Glauber dynamics of the Ising ferromagnet in a field on the kagome lattice

Every site of the kagome lattice (each site has 4 neighbours) has a spin + or −. A configuration's weight has a factor 3/2 per bond with equal spins and 2 per +. At rate 1 each site is redrawn given the rest. Bound the generator's least nonzero decay rate Δ, for all large periodic systems whose sides are multiples of 6 cells.

All bounds and ranges are rounded outwards (lower limits down, upper ones up). The percentage width comes from the printed bounds.

Dobrushin's bound. A one-site difference between two coupled copies heals at rate 1. It spreads to a neighbour no faster than its influence, the total variation by which it changes that neighbour's law. So Δ ≥ 1 − Σ influence. Throughout, outside neighbours are treated as independent, even if shared or adjacent, which only adds cases. A site's law, as one neighbour (the partner) changes, with one row for each value of its odds:
other neighbours | odds +:− without the partner | P(+) if the partner is +, − | influence
+++ | 27:4 | 81/89, 9/11 | 90/979
++− | 3:1 | 9/11, 2/3 | 5/33
+−− | 4:3 | 2/3, 8/17 | 10/51
−−− | 16:27 | 8/17, 32/113 | 360/1921
Here 1 − (4·10/51) gives Δ ≥ 11/51.

Pairs. Minus the generator is a sum H of projectors hₓ = 1 − (conditional average over site x), which commute unless adjacent, so H² ≥ H + Σ{h,h′} over bonds. Also {h,h′} ≥ −c(h + h′), with c the two sites' maximal correlation given the rest. The largest distinct values:
their odds without each other | joint weights | c²
4:3, 4:3 | [[16,8], [8,9]] | 80²/(24·17·24·17) = 100/2601
So the largest c equals the largest influence, and this gains nothing on Dobrushin.

The coefficient of h may depend on the other sites, which h leaves alone. An exact check shows {h,h′} + ah + a′h′ ≥ 0 with these a, listed by the site's odds without its partner, for partner +, −:
27:4 → 0.17, 0.02; 3:1 → 0.22, 0.06; 4:3 → 0.28, 0.12; 16:27 → 0.33, 0.17
Over its bonds, a site's a add up to 4·0.17 = 0.68 amid ++++; 0.02 + 3·0.22 = 0.68 amid +++−; 2·0.06 + 2·0.28 = 0.68 amid ++−−; 3·0.12 + 0.33 = 0.69 amid +−−−; 4·0.17 = 0.68 amid −−−−. The largest possible sum is 0.69, so Δ ≥ 0.31.

Clusters. A semidefinite program shares the products in H² among the bonds and the connected sets of k sites, so that each set's Σb{h,h′} + Σah is ≥ 0 for every boundary. Then Δ ≥ 1 − Σa, summed over the sets that contain a site.
k | shapes | boundary cases | Δ ≥ (each a constant) | Δ ≥ (each a depends on the neighbours) | unknowns in the latter | seconds
2 | 1 | 10 | 0.215 | 0.346 | 8 | 0.03
3 | 2 | 50 | 0.233 | 0.382 | 37 | 0.1
4 | 2 | 136 | 0.252 | 0.417 | 68 | 2
5 | 4 | 517 | 0.289 | 0.467 | 154 | 33
Without the positive products of non-neighbours, k = 5 gives 0.380.

Upper bound. Δ ≤ ⟨H²⟩/⟨H⟩ for any test function. Take Σεₓuₓ, with u = 1, −1 on +, − and ε of one sign. With dₓ = hₓuₓ, the ratio is 1 + 2Σ_bonds Re(ε*ε′)⟨dd′⟩/Σ_sites |ε|²⟨d²⟩. Each average lies between its extremes over all boundary conditions of a surrounding patch:
patch | ⟨d²⟩ | ⟨dd′⟩ | Δ ≤
7 sites (0.02 s) | 0.458 to 0.74 | −0.122 to −0.053 | 0.714
10 sites (0.02 s) | 0.47 to 0.68 | −0.108 to −0.055 | 0.677
14 sites (0.04 s) | 0.484 to 0.592 | −0.0909 to −0.0578 | 0.610
20 sites (1 s) | 0.489 to 0.552 | −0.0746 to −0.06 | 0.566
Per cell, the last is 1 + (−12·0.06)/(3·0.552). So 0.467 ≤ Δ ≤ 0.566, a width of 17% of the upper bound.